Raising a lower bound with batches of operators: 5 electrons in 4 orbitals of the nitrate radical with its O1–N, N–O3 and N–O4 bonds stretched to 1.70 Å

The nitrate radical (NO₃, SMILES O=[N+]([O-])[O], with its heavy atoms numbered from the left), with its O1–N, N–O3 and N–O4 bonds stretched from 1.22 to 1.70 Å. We keep 5 electrons in 4 localized ROHF/6-31G* orbitals of the doublet, and freeze the other 26. Filled in the mean field: 1 = σ(O3–N–O4), 2 = σ(O1–N). Half filled: 3 = p(O1). Empty: 4 = σ*(O1–N).

Let a_p and b_p remove an up and a down electron from orbital p, and E_pq = a_p†a_q + b_p†b_q. Then H = Σ h_pq E_pq + ½ Σ (pq|rs) (E_pq E_rs − δ_qr E_ps) is defined by these rounded integrals, with h_pq = h_qp and (pq|rs) = (qp|rs) = (rs|pq). Any others are set to zero. That can drop small repulsion integrals. With that and the rounding, this H is only a model of the active space. Energies are in millihartree.
h11 = −2395, h22 = −2734, h33 = −2337, h44 = −2332, h13 = 49, h24 = 57
(11|11) = 581, (11|22) = 432, (11|33) = 273, (11|44) = 455, (22|22) = 607, (22|33) = 535, (22|44) = 595, (33|33) = 827, (33|44) = 541, (44|44) = 619
(12|12) = 18, (13|13) = 9, (14|14) = 17, (23|23) = 25, (24|24) = 210, (34|34) = 24
(11|13) = 30, (11|24) = −141, (22|13) = −15, (22|24) = 21, (33|13) = −52, (33|24) = 202, (44|13) = −10, (44|24) = 5
(12|14) = −14, (12|23) = −4, (12|34) = −5, (13|24) = −32, (23|34) = 23

E₀ is the lowest energy of this finite-basis H for 5 electrons with total spin 1/2. ⟨H⟩ is linear in the moments γ_pq = ⟨E_pq⟩ and Γ(pq|rs) = ⟨E_pq E_rs⟩ − δ_qr γ_ps, the spin-free one- and two-electron reduced density matrices (RDMs). As H is real, we can take the state to be real, with γ_pq = γ_qp and Γ(pq|rs) = Γ(rs|pq) = Γ(qp|sr). Minimizing ⟨H⟩ over all values of the moments that meet a chosen set of necessary conditions is a semidefinite program, and gives a lower bound (the variational 2-RDM method, or bootstrap).

Our operators are the excitations E_pq, the triplet excitations M_pq = √6 b_p†a_q, the singlet pairs S_pq = b_q a_p + b_p a_q, the triplet pairs T_pq = √6 a_q a_p, the hole pairs S† and T†, and c_p = √2 a_p and c†. The square roots only clear fractions. Averaging a state over all directions of its spin leaves γ and Γ unchanged, so we always do so, for trial states too. Then γ and Γ determine the averages of our operators' products, through ⟨a_p†a_q⟩ = γ_pq/2, ⟨a_p†b_r†b_s a_q⟩ = [2Γ(pq|rs) + Γ(ps|rq)]/6 and ⟨a_p†a_r†a_s a_q⟩ = [Γ(pq|rs) − Γ(ps|rq)]/6, and the same with a and b exchanged.

The N-representability conditions that we impose are:
- Sum rules, two for the number of electrons and one for the total spin: Σ γ_pp = 5, Σ_r Γ(pq|rr) = 4γ_pq and Σ Γ(pq|qp) = −4.
- The square O†O has ⟨O†O⟩ ≥ 0 for every real combination O of the operators in a chosen basis, so that their moment matrix ⟨A†B⟩ is positive semidefinite. It has a block for each type of operator, and the constant 1 counts as type E. Complete blocks give the P (S, T), Q (S†, T†) and G (E, M) conditions.

For a cubic operator O, the three-body terms cancel in the anticommutator {O†, O} = O†O + OO†, which we take as its square. So ⟨{O†, O}⟩ ≥ 0 is one more condition on the same moments (Erdahl). Cubic operators in the basis get blocks of their own, with entries ⟨{A†, B}⟩. The blocks Ec and Ma hold the products E_pq c_r (spin 1/2) and M_pq a_r (spin 3/2), and if complete they give the T2 condition. Sc and Ta hold S_pq c_r (spin 1/2) and T_pq a_r (spin 3/2), and give T1. Not all are independent, as S_pq c_r + S_qr c_p + S_rp c_q = 0.

This H is small enough to diagonalize, so we do that first. To make a trial state, we take the main kets of the exact lowest state, and optimize and round their amplitudes. This trial state, which we don't normalize, gives an upper bound. In its kets, pq creates the singlet pair a_p†b_q† + a_q†b_p†, pp creates a_p†b_p†, and a lone p creates a_p†.
ψ = 200|11 22 3⟩ − 43|11 44 3⟩ + 17|11 34 2⟩ + 8|22 33 1⟩ + 7|11 24 3⟩ − 7|24 33 1⟩ − 3|22 44 3⟩ + 2|33 44 1⟩
Its energy is U ≈ −8183.751, and its correlation energy, counted from its first ket, is 51. The orbitals hold 2.00, 1.90, 1.00 and 0.10 electrons. By the gap we mean U minus the lower bound, and by a gain or loss a rise or fall of the lower bound. We also use E₀ to judge our progress and decide when to stop.

We start with every linear and quadratic operator in the basis. The bound is then −8186.99.

For a large molecule, one solve for each operator is too slow, so here we add batches of up to 4. A candidate is an operator or small group that would give its block a negative eigenvalue at the minimizer, and its square is that of the lowest eigenvector. In each round we shortlist up to 80 candidates, by cheap estimates that use ψ. Choices are made before rounding, and ties or very near ties are broken arbitrarily. Gains, losses and computed bounds follow from the rounded gaps, so a very small gain or loss shows as zero. Moments, matrix entries, weights and other diagnostics are each rounded from unrounded values, so they can disagree in the last digits, or show as zero when small. Numbers are computed in floating point unless they are called proved. Proved bounds are rounded outwards, and the windows between them come from the printed numbers, as do percentages. By the minimizer we mean the optimal moments, taken near their analytic centre if they aren't unique.

If a square averages to −v at the minimizer, forcing it up to zero should raise the bound by about kv²/2, where k is its stiffness. A new operator often gains more than that, since it allows other squares too. One extra solve gives the stiffness of every square: 1/k = gᵀ(∇²Φ)⁻¹g, where g is the gradient of that average with respect to the independent moments, and Φ = −μ Σ log det is the interior-point solver's barrier, summed over the blocks and scalar inequalities, at the central path's point with μ = gap/200.

Candidates can overlap, if they push the minimizer the same way. With C_ij = g_iᵀ(∇²Φ)⁻¹g_j, the overlap of two is C_ij/√(C_ii C_jj), and a batch's joint estimate is the maximum of w·v − wᵀCw/2 over weights w ≥ 0. We fill batches in several ways: by violation per operator, by estimate per operator, by whatever adds most to the joint estimate per operator, and by estimate within each of the two most promising blocks, if that gives a full batch that is new. To offset the factors √6, we divide the violations in blocks Ma and Ta by 1.5 before comparing them. We then solve again for each batch and keep the best. The gains of single candidates and pairs are shown only for comparison, and the pairs are mostly those with the lowest and highest overlaps.

The dual solution is a certificate: it writes ⟨H⟩ as the bound plus nonnegative terms, such as weighted squares. A term's slack is its value in ψ, so the slacks add up to the gap and show where the bound, or ψ, falls short. In a tight certificate, an operator's square can therefore have a large weight only if the operator nearly annihilates ψ. A certificate's split into squares isn't unique, so squares that we quote in different places can come from different splits.

Round 1. The gap is 3.24.
Terms with most slack, taking at most one from each block: the square of M24 − 0.52 M22 + 0.43 M13 + 0.43 M44 + … with weight 31 has 0.8; the square of S14† + 0.82 S23† − 0.57 S12† + 0.14 S34† with weight 39 has 0.7; the square of T24† − 0.16 T13† with weight 23 has 0.5.
The candidates in any of the batches:
add | lowest eigenvector of the enlarged matrix | eigenvalue −v | eigenvector's square in ψ | k | kv²/2 | gain
E32c2, E32c4 | E32c4 − 0.2 E32c2 | −0.052 | 0.011 | 850 | 1.1 | 0.56
E32c2, E32c4, E34c2, E34c4 | 0.8 E32c4 − 0.5 E34c2 − 0.2 E32c2 + 0.2 E34c4 | −0.092 | 0.0030 | 1000 | 4.2 | 2.40
S22c3, S23c4, S34c2, S44c3 | 0.8 S23c4 − 0.5 S34c2 − 0.09 S44c3 + 0.09 S22c3 | −0.092 | 0.0046 | 850 | 3.6 | 2.18
S23c4, S44c3 | S23c4 − 0.09 S44c3 | −0.051 | 0.012 | 790 | 1.0 | 0.52
Some pairs of them:
one | other | overlap | gain from both
E32c2, E32c4 | S22c3, S23c4, S34c2, S44c3 | 0.47 | 2.18
E32c2, E32c4 | S23c4, S44c3 | 0.99 | 0.56
E32c2, E32c4, E34c2, E34c4 | S22c3, S23c4, S34c2, S44c3 | 0.97 | 2.40
E32c2, E32c4, E34c2, E34c4 | S23c4, S44c3 | 0.51 | 2.40
The batches:
filled by | candidates | sum of estimates | joint estimate | gain
most violated | E32c2, E32c4; S23c4, S44c3 | 2.1 | 1.2 | 0.56
highest estimates | E32c2, E32c4, E34c2, E34c4 | 4.2 | 4.4 | 2.40
best joint estimate | E32c2, E32c4, E34c2, E34c4 | 4.2 | 4.4 | 2.40
block Sc only | S22c3, S23c4, S34c2, S44c3 | 3.6 | 3.6 | 2.18
We keep E32c2, E32c4, E34c2 and E34c4.

Round 2. The gap is 0.836.
Slack in each block or other part of the certificate, leaving out any that rounds to zero: E 0.32, M 0.23, S 0.10, S† 0.11, T† 0.05, Ec 0.03.
The candidates in any of the batches:
add | eigenvector | −v | in ψ | k | kv²/2 | gain
M32a4 | M32a4 | −0.0056 | 0.00064 | 21000 | 0.33 | 0.134
S13c2, S13c4, S33c2 | S33c2 + 0.3 S13c4 + 0.1 S13c2 | −0.017 | 0.0017 | 3300 | 0.48 | 0.333
S44c2 | S44c2 | −0.0095 | 0.0017 | 2100 | 0.095 | 0.076
Some pairs of them:
one | other | overlap | gain from both
M32a4 | S13c2, S13c4, S33c2 | 0.34 | 0.333
M32a4 | S44c2 | 0.33 | 0.166
S13c2, S13c4, S33c2 | S44c2 | 0.65 | 0.367
The batches:
filled by | candidates | sum of estimates | joint estimate | gain
most violated | S44c2; S13c2, S13c4, S33c2 | 0.575 | 0.48 | 0.367
highest estimates | M32a4; S13c2, S13c4, S33c2 | 0.81 | 0.60 | 0.333
best joint estimate | M32a4; S13c2, S13c4, S33c2 | 0.81 | 0.60 | 0.333
We keep S13c2, S13c4, S33c2 and S44c2. To see why S33c2 and S13c2 go together, note that S33c2|22 33 1⟩ = −2 S13c2|11 22 3⟩. These kets have amplitudes 8 and 200 in ψ, so they cancel in S33c2 + 0.08 S13c2. Its square averages to 0.0092 in ψ, against 0.021 for S33c2 alone. The new certificate has S13c2 in the square of S33c2 + 0.33 S13c4 + 0.09 S13c2 + 0.09 S44c2, with weight 24.

Round 3. The gap is 0.469.
Slack by part: E 0.217, M 0.045, S 0.011, S† 0.120, T† 0.005, Ec 0.036, Sc 0.035.
The candidates in any of the batches:
add | eigenvector | −v | in ψ | k | kv²/2 | gain
E12c2, E14c4 | 0.6 E12c2 + 0.5 E32c4 − 0.5 E34c2 − 0.1 E32c2 + … | −0.0018 | 0.00069 | 12000 | 0.019 | 0.021
E12c4 | 0.7 E32c4 − 0.7 E34c2 + 0.1 E34c4 + 0.05 E12c4 + … | −0.000014 | 0.00065 | 210000 | <0.001 | 0.000
E22c3, E23c2 | 0.7 E32c4 − 0.7 E34c2 − 0.1 E32c2 + 0.1 E34c4 + … | −0.00039 | 0.0011 | 110000 | 0.008 | 0.014
S12c3 | 0.9 S33c2 + 0.4 S13c4 + 0.1 S13c2 + 0.03 S12c3 + … | −0.0010 | 0.00054 | 170000 | 0.085 | 0.028
S22c4 | 0.9 S33c2 − 0.4 S22c4 + 0.3 S13c4 + 0.08 S13c2 + … | −0.0021 | 0.0012 | 2600 | 0.006 | 0.011
S23c1 | 0.9 S33c2 + 0.4 S13c4 + 0.07 S13c2 − 0.03 S23c1 + … | −0.0010 | 0.00054 | 170000 | 0.085 | 0.028
S33c4 | 0.7 S33c4 − 0.7 S44c2 + 0.1 S33c2 − 0.04 S13c2 + … | −0.0016 | 0.0010 | 1600 | 0.002 | 0.003
Some pairs of them:
one | other | overlap | gain from both
E12c2, E14c4 | S12c3 | 0.15 | 0.046
E12c4 | S23c1 | −0.39 | 0.029
S12c3 | S23c1 | 1.00 | 0.028
S22c4 | S33c4 | 0.94 | 0.013
The batches:
filled by | candidates | sum of estimates | joint estimate | gain
most violated | S22c4; S33c4; S23c1; S12c3 | 0.178 | 0.10 | 0.041
highest estimates | S12c3; S23c1; E12c2, E14c4 | 0.189 | 0.10 | 0.046
best joint estimate | S12c3; E12c4; E12c2, E14c4 | 0.104 | 0.12 | 0.049
block Ec only | E12c2, E14c4; E22c3, E23c2 | 0.027 | 0.032 | 0.036
We keep E12c2, E12c4, E14c4 and S12c3. The new certificate has E14c4 in the square of E34c2 − E32c4 + 0.21 E32c2 − 0.04 E14c4 + …, with weight 27.

Round 4. The gap is 0.420.
Terms with most slack: the square of E24 − 0.63 E11 − 0.47 E44 + 2.15 + … with weight 324 has 0.16; the square of S22† + 0.37 S33† + 0.22 S44† + 0.2 S24† + … with weight 51 has 0.12.
The candidates in any of the batches:
add | eigenvector | −v | in ψ | k | kv²/2 | gain
E22c3, E23c2, E43c2 | 0.7 E32c4 − 0.6 E34c2 − 0.3 E23c2 − 0.1 E32c2 + … | −0.0012 | 0.0017 | 21000 | 0.015 | 0.025
E41c2 | 0.7 E34c2 − 0.7 E32c4 + 0.1 E32c2 − 0.004 E41c2 + … | −0.000048 | 0.00070 | 520000 | 0.001 | 0.002
E41c4 | 0.6 E32c4 − 0.5 E34c2 + 0.5 E12c2 + 0.08 E41c4 + … | −0.00056 | 0.0011 | 61000 | 0.010 | 0.012
E41c4, E44c1 | 0.7 E32c4 − 0.6 E34c2 + 0.2 E41c4 + 0.1 E12c2 + … | −0.0012 | 0.0021 | 11000 | 0.008 | 0.015
S14c3 | 0.9 S33c2 + 0.4 S13c4 + 0.1 S44c2 + 0.07 S14c3 + … | −0.00029 | 0.00029 | 140000 | 0.006 | 0.006
S22c3, S23c4, S34c2, S44c3 | 0.7 S34c2 − 0.7 S23c4 − 0.07 S22c3 + 0.07 S44c3 | −0.0031 | 0.00069 | 6900 | 0.033 | 0.024
S22c4 | 0.8 S33c2 − 0.5 S22c4 + 0.3 S13c4 + 0.09 S13c2 + … | −0.0026 | 0.00061 | 2100 | 0.007 | 0.014
S33c4 | 0.8 S33c4 − 0.6 S44c2 + 0.1 S33c2 − 0.04 S13c2 + … | −0.0018 | 0.00086 | 1700 | 0.003 | 0.003
S34c1 | 0.9 S33c2 + 0.3 S13c4 + 0.1 S44c2 − 0.07 S34c1 + … | −0.00031 | 0.00031 | 120000 | 0.006 | 0.006
Some pairs of them:
one | other | overlap | gain from both
E41c2 | S33c4 | −0.40 | 0.008
S14c3 | S34c1 | 1.00 | 0.006
S22c4 | S33c4 | 0.96 | 0.016
S22c4 | S34c1 | 0.05 | 0.021
The batches:
filled by | candidates | sum of estimates | joint estimate | gain
most violated | S22c4; S33c4; E41c4, E44c1 | 0.018 | 0.016 | 0.028
highest estimates | E41c4; S22c4; S14c3; S34c1 | 0.029 | 0.018 | 0.027
best joint estimate | E41c4; S22c4; E41c2; S14c3 | 0.024 | 0.023 | 0.033
block Sc only | S22c3, S23c4, S34c2, S44c3 | 0.033 | 0.033 | 0.024
block Ec only | E41c4; E22c3, E23c2, E43c2 | 0.025 | 0.021 | 0.034
We keep E22c3, E23c2, E41c4 and E43c2.

Round 5. The gap is 0.386.
The candidates in any of the batches:
add | eigenvector | −v | in ψ | k | kv²/2 | gain
M22a3, M23a4, M42a3, M43a4 | 0.7 M22a3 − 0.7 M43a4 + 0.05 M23a4 − 0.05 M42a3 | −0.0026 | 0.00002 | 5700 | 0.019 | 0.053
S22c1, S24c1, S44c1, S44c3 | 0.9 S44c1 − 0.3 S24c1 + 0.2 S22c1 − 0.03 S44c3 | −0.0032 | 0.0032 | 4000 | 0.020 | 0.017
Some pairs of them:
one | other | overlap | gain from both
M22a3, M23a4, M42a3, M43a4 | S22c1, S24c1, S44c1, S44c3 | −0.40 | 0.066
The batches:
filled by | candidates | sum of estimates | joint estimate | gain
most violated | S22c1, S24c1, S44c1, S44c3 | 0.020 | 0.020 | 0.017
highest estimates | S22c1, S24c1, S44c1, S44c3 | 0.020 | 0.020 | 0.017
best joint estimate | S22c1, S24c1, S44c1, S44c3 | 0.020 | 0.020 | 0.017
block Ma only | M22a3, M23a4, M42a3, M43a4 | 0.019 | 0.019 | 0.053
We keep M22a3, M23a4, M42a3 and M43a4. Note that M22a3|11 34 2⟩ = M42a3|11 22 3⟩ and M22a3|11 24 3⟩ = −M42a3|11 22 3⟩. In ψ, |11 34 2⟩, |11 24 3⟩ and |11 22 3⟩ have amplitudes 17, 7 and 200, so they cancel in M22a3 − 0.05 M42a3. Its square averages to 0.011 in ψ, against 0.021 for M22a3 alone. The new certificate has M42a3 in the square of M22a3 − 0.92 M43a4 − 0.07 M42a3 + 0.07 M23a4, with weight 24, and its cross terms with M42a3 supply 10 of the coefficient 42 of Γ(22|24) in ⟨H⟩.

Round 6. The gap is 0.333.
The candidates in any of the batches:
add | eigenvector | −v | in ψ | k | kv²/2 | gain
E21c2 | 0.9 E12c2 + 0.2 E34c2 + 0.2 E14c4 − 0.004 E21c2 + … | −0.000029 | 0.00052 | 2800000 | 0.001 | 0.003
E24c3 | 0.7 E32c4 − 0.6 E34c2 − 0.3 E23c2 − 0.015 E24c3 + … | −0.00027 | 0.0015 | 150000 | 0.005 | 0.009
E43c4 | 0.8 E12c2 + 0.5 E34c2 − 0.4 E32c4 − 0.021 E43c4 + … | −0.000057 | 0.00076 | 1200000 | 0.002 | 0.004
E44c1 | 0.7 E32c4 − 0.6 E34c2 − 0.4 E12c2 + 0.09 E44c1 + … | −0.00047 | 0.0016 | 35000 | 0.004 | 0.013
S11c2, S33c4 | 0.8 S44c2 − 0.6 S33c4 − 0.2 S33c2 − 0.07 S13c4 + … | −0.0017 | 0.00033 | 1900 | 0.003 | 0.003
S14c3 | 0.9 S33c2 + 0.4 S13c4 + 0.1 S44c2 + 0.06 S14c3 + … | −0.00023 | 0.00013 | 100000 | 0.003 | 0.004
S22c4 | 0.9 S33c2 − 0.4 S22c4 + 0.3 S13c4 + 0.09 S13c2 + … | −0.0010 | 0.00049 | 2700 | 0.001 | 0.003
S34c1 | 0.9 S33c2 + 0.3 S13c4 + 0.1 S44c2 − 0.06 S34c1 + … | −0.00024 | 0.00013 | 93000 | 0.003 | 0.004
Some pairs of them:
one | other | overlap | gain from both
E21c2 | S22c4 | 0.00 | 0.006
E43c4 | S22c4 | −0.06 | 0.008
S11c2, S33c4 | S22c4 | 0.95 | 0.004
S14c3 | S34c1 | 1.00 | 0.004
The batches:
filled by | candidates | sum of estimates | joint estimate | gain
most violated | S22c4; S11c2, S33c4; E44c1 | 0.008 | 0.007 | 0.016
highest estimates | E24c3; E44c1; S14c3; S34c1 | 0.015 | 0.009 | 0.023
best joint estimate | E24c3; S14c3; E21c2; E44c1 | 0.013 | 0.010 | 0.026
block Ec only | E24c3; E44c1; E43c4; E21c2 | 0.012 | 0.008 | 0.024
block Sc only | S14c3; S34c1; S11c2, S33c4 | 0.009 | 0.005 | 0.007
We keep E21c2, E24c3, E44c1 and S14c3.

With 24 operators added, the bound is −8184.058 and the gap is 0.307. We stop here, because none of the batches that we try next would close even a twentieth of the gap.

To judge what completing one block would gain, we can add up kv²/2 over the negative eigenvectors that it would have at the last minimizer:
block | lowest eigenvalue | Σ kv²/2 | gain
Ec | −0.0016 | 0.041 | 0.152
Ma | −0.000074 | <0.001 | 0.001
Sc | −0.0023 | 0.016 | 0.028
Ta | 0.0008 | 0 | 0.000
Completing every cubic block would leave a gap of 0.134.

Call an orbital full if it holds over 1.5 electrons in ψ, empty if under 0.5, and otherwise half-full. This is what the bound loses when a whole class of operators is taken out of the basis, leaving aside the constant and any linear operators:
block | takes electrons from | puts them into | operators | loss
Ec | full, full | full | 2 | 0.043
Ec | empty, full | full | 1 | 0.013
Ec | empty, empty | full | 1 | 0.044
Ec | full, half-full | full | 2 | 0.043
Ec | empty, half-full | full | 1 | 0.007
Ec | full, full | half-full | 1 | 0.385
Ec | empty, full | half-full | 2 | 0.609
Ec | empty, empty | half-full | 1 | 0.416
Ec | empty, full | empty | 2 | 0.047
Ec | full, half-full | empty | 1 | 0.012
Ma | full, half-full | full | 1 | 0.068
Ma | empty, half-full | full | 1 | 0.068
Ma | full, half-full | empty | 1 | 0.068
Ma | empty, half-full | empty | 1 | 0.068
Sc | full, full, half-full | – | 2 | 0.046
Sc | empty, full, half-full | – | 2 | 0.052
Sc | full, half-full, half-full | – | 1 | 0.055
Sc | empty, empty, full | – | 1 | 0.013

The sum-of-squares certificate for the conditions that we chose, rounded to rational numbers and verified in exact arithmetic, proves E₀ ≥ −8184.059. These are some of its main squares:
weight | operator | slack
328 | E24 − 0.56 E11 − 0.49 E44 + 2.08 + … | 0.149
18 | S44 + 0.22 S22 + … | 0.026
110 | E12c2 + 0.22 E14c4 + 0.12 E32c4 + 0.08 E12c4 + … | 0.055
24 | M22a3 − 0.93 M43a4 − 0.07 M42a3 + 0.07 M23a4 | 0.0005
20 | E32c4 − 0.97 E34c2 − 0.22 E23c2 − 0.2 E32c2 + … | 0.045
14 | S33c2 + 0.39 S13c4 + 0.13 S44c2 + 0.11 S13c2 + … | 0.002
Note that (E12c2)†|11 44 3⟩ = (E14c4)†|11 22 3⟩. These kets have amplitudes −43 and 200 in ψ, so they cancel in the adjoint of E12c2 + 0.21 E14c4. Its square averages to 0.0025 in ψ, against 0.089 for E12c2 alone.
Note that E32c4|11 34 2⟩ = E32c2|11 22 3⟩ and E32c4|11 24 3⟩ = E32c2|11 22 3⟩. In ψ, |11 34 2⟩, |11 24 3⟩ and |11 22 3⟩ have amplitudes 17, 7 and 200, so they cancel in E32c4 − 0.12 E32c2. Its square averages to 0.011 in ψ, against 0.030 for E32c4 alone.
Since S13c4 takes an electron from the nearly empty σ*(O1–N), and its adjoint puts an electron into the nearly full σ(O3–N–O4), both nearly annihilate ψ, and its square averages to only 0.10 there.

With the trial state, we have proved −8184.059 ≤ E₀ ≤ −8183.751, a window of 0.308, or 0.60% of ψ's correlation energy. Our earlier diagonalization gave E₀ ≈ −8183.775, so the lower bound is off by 0.284 and the upper by 0.024.